A donor in a parabolic wire

The confinement has ω_x = 0.2 and ω_y = 0.2. In effective atomic units and without spin, H = ½p² + 0.02x² + 0.02y² − 1/r. Enclose E, the lowest level with L_z = m = 0 and odd parity under z → −z, in the 3D continuum.

Bounds, including intermediate ones, are rounded outwards (lower ones down, upper ones up). Gaps and percentages come from the printed numbers.

Expanded, H = H₀ − 1/r with H₀ = ½p² + 0.02ρ², where ρ² = x² + y². Its transverse frequency is 0.2. Its spectrum in the sector starts at E₀ = 0.2.

Dropping the harmonic terms leaves the Coulomb level n = 2, so E ≥ −1/8. Giving 0.385p² to the attraction puts its level n = 2 at −0.125/0.77. Then H₀ − 0.385p² starts at 0.2·√0.23 ≥ 0.0959. Together, E ≥ −0.0665. From above, the trial function r e^(−λr) with nℓ = 2p has ⟨H⟩ = 0.5λ² − 0.5λ + 0.06/λ², and λ = 0.77 gives E ≤ 0.0127.

To prove E ≥ ε, show that H − ε has no negative eigenvalue. For a share t of the kinetic energy, write H − ε = [t(p² + λ²)/2 − 1/r] + W. The bracket is diagonal in the Sturmians, which are Coulomb functions with the common exponent λ and ⟨1/r⟩ = 1. Its entries are tλn − 1, with n = radial nodes + ℓ + 1, so only the first few are negative. If W ≥ 0, then W ≥ WP(PWP)⁻¹PW for any projector P (Aronszajn), and with P on a few Sturmians that leaves a finite matrix. For one function φ, with w = ⟨s, Wφ⟩ on each Sturmian s, the determinant changes sign, so that one negative eigenvalue is lifted, if ⟨φ, Wφ⟩ + Σw²/(tλn − 1) < 0. Sturmians left out of a table have w = 0.

Take t = 0.53, λ = 0.8 and ε = −0.034. Then H₀ − 0.265p² starts at 0.2·√0.47 ≥ 0.13711. That is at least ε + tλ²/2 = 0.1356, so W ≥ 0. For the single Sturmian φ with nℓ = 2p,
  Wφ = [0.752/r − 0.286 + 0.02ρ²]φ.
The table has each operator's element between s and φ at λ = 1. By scaling, w is their sum with the weights −0.286/0.8 = −0.3575 and 0.02/0.8³ = 0.0390625, plus 0.752 for s = φ.
s (nℓ) | overlap | ρ² | w | tλn − 1 | w²/(tλn − 1)
2p | 2 | 6 | 0.2714 | −0.152 | −0.4846
3p | −1 | −9 | 0.005938 | 0.272 | 1.3e-4
4p | 0 | 9√10/5 | 0.2223 | 0.696 | 0.07100
4f | 0 | −12√10/5 | −0.2965 | 0.696 | 0.1263
5p | 0 | −3√5/5 | −0.05241 | 1.12 | 0.0025
5f | 0 | 6√5/5 | 0.1048 | 1.12 | 0.009806
The last column and ⟨φ, Wφ⟩ = 0.2714 add up to −0.0035 < 0. That lifts the bracket's only negative entry, so E ≥ −0.034.

A mixture φ = Σ c·s does better, at t = 0.41, λ = 0.9 and ε = −0.019. Then H₀ − 0.205p² starts at 0.2·√0.59 ≥ 0.15362. That covers ε + tλ²/2 = 0.14705. With ⟨X⟩ for ⟨s, Xφ⟩ at λ = 0.9,
  w = ⟨s, Wφ⟩ = 0.531·n·c − 0.386⟨1⟩ + 0.02⟨ρ²⟩.
s (nℓ) | c | ⟨1⟩ | ⟨ρ²⟩ | w | tλn − 1 | w²/(tλn − 1)
2p | 20 | 48.89 | 185.4 | 6.076 | −0.262 | −140.9
3p | −4 | −33.799 | −287.51 | 0.9242 | 0.107 | 7.983
4p | −1 | 2.5828 | 164.18 | 0.1626 | 0.476 | 0.056
4f | 2 | 8.889 | −158.7 | −2.357 | 0.476 | 11.67
5p | 0 | 2.357 | 8.709 | −0.7356 | 0.845 | 0.64
5f | 0 | −3.143 | −15.38 | 0.9056 | 0.845 | 0.97
6p | 0 | 0 | −44.31 | −0.8862 | 1.214 | 0.65
6f | 0 | 0 | 78.51 | 1.570 | 1.214 | 2.030
6h | 0 | 0 | −92.75 | −1.855 | 1.214 | 2.834
7p | 0 | 0 | 12.52 | 0.2504 | 1.583 | 0.040
7f | 0 | 0 | −24.54 | −0.4908 | 1.583 | 0.15
7h | 0 | 0 | 26.77 | 0.5354 | 1.583 | 0.18
Here Σ cw = 112.9 and the last column sums to −113.7. Their total is negative, so E ≥ −0.019.

Now P takes all Sturmians with n ≤ N. The upper bound is Rayleigh–Ritz's in the same shells, with its own λ, and both are checked in interval arithmetic.
N | functions | λ | t | lower | upper | gap/binding | seconds, given λ
2 | 1 | 0.85 | 0.48 | −0.033 | 0.013 | 0.21 | 0.008
3 | 2 | 1.1 | 0.32 | −0.032 | 0.006 | 0.18 | 0.008
4 | 4 | 0.9 | 0.42 | −0.0178 | −0.0110 | 0.032 | 0.008
6 | 9 | 1 | 0.35 | −0.01486 | −0.01382 | 0.0049 | 0.008
8 | 16 | 1 | 0.35 | −0.01441 | −0.014207 | 9.5e-4 | 0.009
11 | 30 | 1 | 0.35 | −0.0142754 | −0.0142578 | 8.2e-5 | 0.01
15 | 56 | 1.2 | 0.258 | −0.01426595 | −0.01426527 | 3.2e-6 | 0.02
21 | 110 | 1.2 | 0.25 | −0.0142655075 | −0.0142655005 | 3.3e-8 | 0.02
The binding energy obeys 0.2142655005 ≤ E₀ − E ≤ 0.2142655075, and relative gaps use its lower end. The earlier lower bounds fall short of the best upper one by 52% (free atom), 24% (shared kinetic energy), 9.2% (one-function projection) and 2.2% (mixture). For a host like ZnO (mass 0.27, permittivity 8) the energy unit is 115 meV, so this level lies about 24.6 meV below E₀.

Perturbation theory from −1/8 adds 0.24 at first order, and −0.6758 (ℓ = 1) and −0.3994 (ℓ = 3) at second order. Its total, −0.960, is below the best lower bound by 441% of the binding energy.

Keeping only the lowest angular momenta, at N = 11 and the same λ, with t searched afresh:
max ℓ | its weight in ψ at N = 21 (uncertified) | lower | upper
1 | 0.9427 | −0.027 | 0.004
3 | 0.0527 | −0.0159 | −0.0121
5 | 0.0041 | −0.01449 | −0.01396
7 | 4.0e-4 | −0.014305 | −0.014220

The best Ritz function's moments (uncertified), with the first trial's in brackets, are ⟨1/r⟩ ≈ 0.337 (0.385), ⟨ρ²⟩ ≈ 3.85 (5.06) and ⟨z²⟩ ≈ 11.5 (7.59).

Other levels, bounded the same way:
sector | level | lower | upper | level − E ≥ | ≤
m = 0, even in z | 1 | −0.46461 | −0.46460 | −0.45035 | −0.45033
m = 1, even in z | 1 | 0.07864 | 0.07865 | 0.09290 | 0.09292
m = 1, odd in z | 1 | 0.23907 | 0.23908 | 0.25333 | 0.25335

The sector's lowest level of H + gρ² is concave in g, and its slope is the mean ⟨ρ²⟩. So the chords between lower bounds at ±g and E ≤ −0.0142655005 enclose that mean.
g | lower at g | lower at −g | mean ≥ | ≤
0.006 | 0.0076587594 | −0.0389142581 | 3.65 | 4.11
0.0006 | −0.0119674316 | −0.0165902592 | 3.830 | 3.875
0.00006 | −0.0140345161 | −0.0144967655 | 3.8497 | 3.8545